Two-electron density-matrix bounds for ZnH₂⁻, (5e, 6o)

The model geometry is C2v, with these bond lengths in Å: each Zn–H 1.70. Angle: H1–Zn–H2 115°. H is the Coulomb Hamiltonian of 5 electrons in the 6 natural orbitals of a ²A₁ CASSCF/cc-pVDZ solution, with 14 inner orbitals (7 a₁, 1 a₂, 3 b₁, 3 b₂) kept full. This finite model is defined by its integrals in double precision, and its lower bounds say nothing about the continuum.

Orbitals (C2v labels; main atomic weights):
1 (a₁): σ(Zn–H); H 1s 57%, Zn 4s 41%
2 (b₂): σ(Zn–H); H 1s 85%, Zn 4p 14%
3 (a₁): on Zn; Zn 4p 49%, Zn 4s 32%
4 (a₁): σ*(Zn–H); Zn 4p 41%, H 1s 29%
5 (b₂): on Zn; Zn 4p 78%, H 1s 14%
6 (b₁): Zn 4pπ

The determinant Φ with occupations |221000⟩ and unpaired spins up lies at −1778.9352 hartree. E is H's lowest doublet eigenvalue, in millihartree (mEh) from there, and −E will be called the correlation energy. How closely does each positivity condition bound E, and what does it forbid?

Energy bounds are rounded outwards (lower ones down, upper ones up). The gaps and percentages that follow come from the printed numbers, and are rounded down where marked ≥.

⟨H⟩ is linear in the one- and two-electron density matrices (the moments), so its minimum under conditions that every state obeys is a lower bound, here certified in interval arithmetic. The minimizing moments are called the optimum. With annihilators a, occupations n = a†a and their total N, ⟨B†B⟩ ≥ 0 for any linear combination B of monomials aa (D), a†a† (Q) or a†a (G). For aaa (T1) or a†aa (T2), the three-electron terms cancel in ⟨B†B + BB†⟩ ≥ 0. With S_z = S = 1/2, the sum rules are ⟨X(N↑ − 3)⟩ = ⟨X(N↓ − 2)⟩ = ⟨XS₊⟩ = 0 for X = 1 or a†a. They fix 3 ↑↑, 6 ↑↓ and 1 ↓↓ electron pairs, and 3, 12 and 6 hole pairs. The 314 distinct moments fill blocks of these sizes.
operators | A₁ | A₂ | B₁ | B₂
D, Q, ΔS_z = 0 | 14 | 4 | 6 | 12
D, Q, ΔS_z = ±1 | 4 | 2 | 3 | 6
G, ΔS_z = 0 | 28 | 8 | 12 | 24
G, ΔS_z = ±1 | 14 | 4 | 6 | 12
T1, ΔS_z = ±1/2 | 27 | 18 | 17 | 28
T1, ΔS_z = ±3/2 | 4 | 6 | 4 | 6
T2, ΔS_z = ±1/2 | 99 | 54 | 57 | 96
T2, ΔS_z = ±3/2 | 27 | 18 | 17 | 28

H couples Φ by V = 106 mEh to a function with occupations |111110⟩ that lies Δ = 1504 above it, so those two alone reach about Δ/2 − √(V² + Δ²/4) = −7.4. Full CI (59 ²A₁ functions) gives a state Ψ with the leading weights |221000⟩ 0.968, |111110⟩ 0.0092, |201200⟩ 0.0051, |201020⟩ 0.0030, |021200⟩ 0.0024, |021002⟩ 0.0022 and occupations 1.973, 1.967, 1.000, 0.029, 0.022, 0.008. Ψ proves E ≤ −32.2672 and is numerically exact, so a lower bound's gap to that is its own slack. Among cheaper upper bounds, CISD (27 functions) gives −31.57, CISDT (48 functions) gives −31.84 and CISDTQ (58 functions) gives −32.2636, with excitations counted by orbital occupations.

In the ladder, Pauli caps each spin orbital at one electron. An eigenvalue is the least value of a condition's mean square over B with coefficients of norm 1, and the last column has those below −10⁻⁵ of the next two conditions, at each optimum.
conditions | E ≥ | gap | gap over −E | seconds | eigenvalues
D | −1215 | 1182.7328 | 3665% | 0.04 | Q −1.5, G −3.8
D+Pauli | −779 | 746.7328 | 2314% | 0.05 | Q −1.0, G −2.3
DQ | −50.61 | 18.3428 | 57% | 0.05 | G −0.065, T1 −0.052
DG | −35.08 | 2.8128 | 8.7% | 0.07 | Q −0.0087, T1 −0.010
DQG | −34.178 | 1.9108 | 5.9% | 0.09 | T1 −0.0051, T2 −0.0093
DQG+T1 | −32.618 | 0.3508 | 1.1% | 0.2 | T2 −0.0016
DQG+T2 | −32.2750 | 0.0078 | 0.024% | 0.8 | T1 −0.00001
DQG+T1+T2 | −32.2738 | 0.0066 | 0.020% | 0.9 | –

D alone lets orbital 2 [σ(Zn–H)] hold 2.41 electrons, and Pauli closes 37% of the D gap.

The D+Pauli optimum violates Q, for example on orbitals 1, 2 [σ(Zn–H)]. Take B₁ = a†₂↑a†₂↓ and B₂ = a†₁↑a†₁↓.
rounded mean of | Ψ | D+Pauli
B₁†B₁ = (1−n₂↑)(1−n₂↓) = 1 − n₂↑ − n₂↓ + n₂↑n₂↓ | 0.010 | 0.468
B₂†B₂ = (1−n₁↑)(1−n₁↓) = 1 − n₁↑ − n₁↓ + n₁↑n₁↓ | 0.006 | 0.400
B₁†B₂ = a₂↓a₂↑a†₁↑a†₁↓ = a†₁↑a†₁↓a₂↓a₂↑ | 0.006 | −1.295
In the last column the cross term's size exceeds the Cauchy–Schwarz limit √(0.468×0.400) = 0.433. For B = B₁ + B₂, ⟨B†B⟩ = 0.468 + 0.400 − 2×1.295 = −1.722, against 0.028 in Ψ. In all, Q closes 98% of the D+Pauli gap. Imposing this 2×2 block alone gives E ≥ −610, or 23% of the gain from Q. All of Q on these 2 orbitals gives E ≥ −400, or 52% of that gain.

The DQ optimum violates G, for example on orbital 6 [Zn 4pπ]. For B = a†₆↑a₆↓, B†B = (1−n₆↑)n₆↓ = n₆↓ − n₆↑n₆↓ has the rounded mean 0.000 in Ψ, but −0.016 in that optimum. In all, G closes 90% of the DQ gap. Imposing this inequality alone gives E ≥ −48.95, or 10% of the gain from G.

The DG optimum violates Q, for example on orbitals 1, 2 [σ(Zn–H)], 4 [σ*(Zn–H)] and 6 [Zn 4pπ]. Take B₁ = a†₆↑a†₆↓, B₂ = a†₄↑a†₄↓, B₃ = a†₂↑a†₂↓ and B₄ = a†₁↑a†₁↓.
rounded mean of | Ψ | DG
B₁†B₁ = (1−n₆↑)(1−n₆↓) = 1 − n₆↑ − n₆↓ + n₆↑n₆↓ | 0.9959 | 0.9900
B₂†B₂ = (1−n₄↑)(1−n₄↓) = 1 − n₄↑ − n₄↓ + n₄↑n₄↓ | 0.9787 | 0.9803
B₃†B₃ = (1−n₂↑)(1−n₂↓) = 1 − n₂↑ − n₂↓ + n₂↑n₂↓ | 0.0103 | 0.0102
B₄†B₄ = (1−n₁↑)(1−n₁↓) = 1 − n₁↑ − n₁↓ + n₁↑n₁↓ | 0.0063 | 0.0100
B₁†B₂ = a₆↓a₆↑a†₄↑a†₄↓ = a†₄↑a†₄↓a₆↓a₆↑ | 0.0016 | 0.0054
B₁†B₃ = a₆↓a₆↑a†₂↑a†₂↓ = a†₂↑a†₂↓a₆↓a₆↑ | −0.0043 | −0.0234
B₁†B₄ = a₆↓a₆↑a†₁↑a†₁↓ = a†₁↑a†₁↓a₆↓a₆↑ | −0.0462 | −0.0789
B₂†B₃ = a₄↓a₄↑a†₂↑a†₂↓ = a†₂↑a†₂↓a₄↓a₄↑ | −0.0710 | −0.0771
B₂†B₄ = a₄↓a₄↑a†₁↑a†₁↓ = a†₁↑a†₁↓a₄↓a₄↑ | −0.0486 | −0.0603
B₃†B₄ = a₂↓a₂↑a†₁↑a†₁↓ = a†₁↑a†₁↓a₂↓a₂↑ | 0.0064 | 0.0028
For B = B₁ + B₂ + 5B₃ + 8B₄, the last column gives ⟨B†B⟩ = 0.9900 + 0.9803 + 25×0.0102 + 64×0.0100 + 2×0.0054 − 10×0.0234 − 16×0.0789 − 10×0.0771 − 16×0.0603 + 80×0.0028 = −0.1321, against 0.8807 in Ψ. In all, Q closes 32% of the DG gap. Imposing this 4×4 block alone gives E ≥ −35.06, or 2.2% of the gain from Q. All of Q on these 4 orbitals gives E ≥ −35.05, or 3.3% of that gain.

The DQG optimum violates T1, for example on orbitals 1, 2 [σ(Zn–H)], 4 [σ*(Zn–H)], 5 [on Zn] and 6 [Zn 4pπ]. Take B₁ = a₆↓a₅↑a₄↓, B₂ = a₆↓a₅↓a₄↑ and B₃ = a₆↓a₂↓a₁↑ (braces are anticommutators).
rounded mean of | Ψ | DQG
{B₁†, B₁} = n₄↓n₅↑n₆↓ + (1−n₄↓)(1−n₅↑)(1−n₆↓) = 1 − n₄↓ − n₅↑ − n₆↓ + n₄↓n₅↑ + n₄↓n₆↓ + n₅↑n₆↓ | 0.9758 | 0.9798
{B₂†, B₂} = n₄↑n₅↓n₆↓ + (1−n₄↑)(1−n₅↓)(1−n₆↓) | 0.9758 | 0.9773
{B₃†, B₃} = n₁↑n₂↓n₆↓ + (1−n₁↑)(1−n₂↓)(1−n₆↓) | 0.0073 | 0.0022
{B₁†, B₂} = [n₆↓ + (1−n₆↓)]a†₄↓a†₅↑a₅↓a₄↑ = a†₄↓a†₅↑a₅↓a₄↑ | −0.0052 | −0.0042
{B₁†, B₃} = [n₆↓ + (1−n₆↓)]a†₄↓a†₅↑a₂↓a₁↑ = a†₄↓a†₅↑a₂↓a₁↑ | 0.0489 | 0.0500
{B₂†, B₃} = [n₆↓ + (1−n₆↓)]a†₄↑a†₅↓a₂↓a₁↑ = a†₄↑a†₅↓a₂↓a₁↑ | −0.0474 | −0.0459
For B = B₁ − B₂ − 15B₃, the last column gives ⟨B†B + BB†⟩ = 0.9798 + 0.9773 + 225×0.0022 + 2×0.0042 − 30×0.0500 − 30×0.0459 = −0.4165, against 0.7155 in Ψ. In all, T1 closes 82% of the DQG gap. Imposing this 3×3 block alone gives E ≥ −34.117, or 3.9% of the gain from T1. All of T1 on these 5 orbitals gives E ≥ −33.818, or 23% of that gain.

The DQG optimum violates T2, for example on orbitals 1, 2 [σ(Zn–H)]. For B = a†₁↓a₂↑a₁↑, {B†, B} = n₁↑(1−n₁↓)n₂↑ + (1−n₁↑)n₁↓(1−n₂↑) = n₁↓ − n₁↑n₁↓ + n₁↑n₂↑ − n₁↓n₂↑ has the mean 0.0026 in Ψ, but −0.0018 in that optimum. In all, T2 closes 99.6% of the DQG gap. Imposing this inequality alone gives E ≥ −34.155, or 1.2% of the gain from T2. All of T2 on these 2 orbitals gives E ≥ −34.155, or 1.2% of that gain.

The DQG+T1 optimum violates T2, for example on orbitals 1, 2 [σ(Zn–H)] and 3 [on Zn]. Take B₁ = a†₂↓a₃↑a₁↑, B₂ = a†₁↓a₃↑a₂↑ and B₃ = a†₁↓a₂↑a₁↑.
rounded mean of | Ψ | DQG+T1
{B₁†, B₁} = n₁↑(1−n₂↓)n₃↑ + (1−n₁↑)n₂↓(1−n₃↑) = n₂↓ − n₁↑n₂↓ + n₁↑n₃↑ − n₂↓n₃↑ | 0.01012 | 0.00956
{B₂†, B₂} = (1−n₁↓)n₂↑n₃↑ + n₁↓(1−n₂↑)(1−n₃↑) | 0.00631 | 0.00556
{B₃†, B₃} = n₁↑(1−n₁↓)n₂↑ + (1−n₁↑)n₁↓(1−n₂↑) | 0.00258 | 0.00181
{B₁†, B₂} = −[n₃↑ + (1−n₃↑)]a†₁↑a†₁↓a₂↓a₂↑ = −a†₁↑a†₁↓a₂↓a₂↑ | −0.00643 | −0.00609
{B₁†, B₃} = [n₁↑ + (1−n₁↑)]a†₁↓a†₃↑a₂↓a₂↑ = a†₁↓a†₃↑a₂↓a₂↑ | −0.00245 | −0.00219
{B₂†, B₃} = −[(1−n₁↓)n₂↑ − n₁↓(1−n₂↑)]a†₃↑a₁↑ = (n₁↓ − n₂↑)a†₃↑a₁↑ | −0.00026 | −0.00021
For B = 4B₁ + 4B₂ + 5B₃, the last column gives ⟨B†B + BB†⟩ = 16×0.00956 + 16×0.00556 + 25×0.00181 − 32×0.00609 − 40×0.00219 − 40×0.00021 = −0.00371, against 0.01322 in Ψ. In all, T2 closes 98% of the DQG+T1 gap. Imposing this 3×3 block alone gains next to nothing. All of T2 on these 3 orbitals gains next to nothing.

The optima's moments, here and above, are uncertified. In this selection, n with no arrow counts both spins, and S is an orbital's spin.
rounded mean of | Ψ | DQG+T1+T2 | DQG+T1 | DQG | DQ
n₁ | 1.973 | 1.973 | 1.974 | 1.973 | 1.956
n₂ | 1.967 | 1.967 | 1.965 | 1.962 | 1.947
n₃ | 1.000 | 1.000 | 1.000 | 0.997 | 0.988
n₄ | 0.029 | 0.029 | 0.030 | 0.031 | 0.038
n₅ | 0.022 | 0.022 | 0.022 | 0.023 | 0.028
n₆ | 0.008 | 0.008 | 0.010 | 0.014 | 0.042
a†₄↑a†₄↓a₂↓a₂↑ | −0.071 | −0.071 | −0.071 | −0.077 | −0.108
a†₅↑a†₅↓a₂↓a₂↑ | −0.055 | −0.055 | −0.056 | −0.055 | −0.081
a†₄↑a†₄↓a₁↓a₁↑ | −0.049 | −0.049 | −0.050 | −0.056 | −0.062
S₁·S₂ | −0.008 | −0.008 | −0.008 | −0.005 | −0.005
S₄·S₅ | −0.008 | −0.008 | −0.007 | −0.006 | −0.006

So −32.2738 ≤ E ≤ −32.2672. CISD provably holds at least 31.57/34.178 ≥ 92.3% of the correlation energy by DQG, and 31.57/32.2738 ≥ 97.8% by DQG+T1+T2.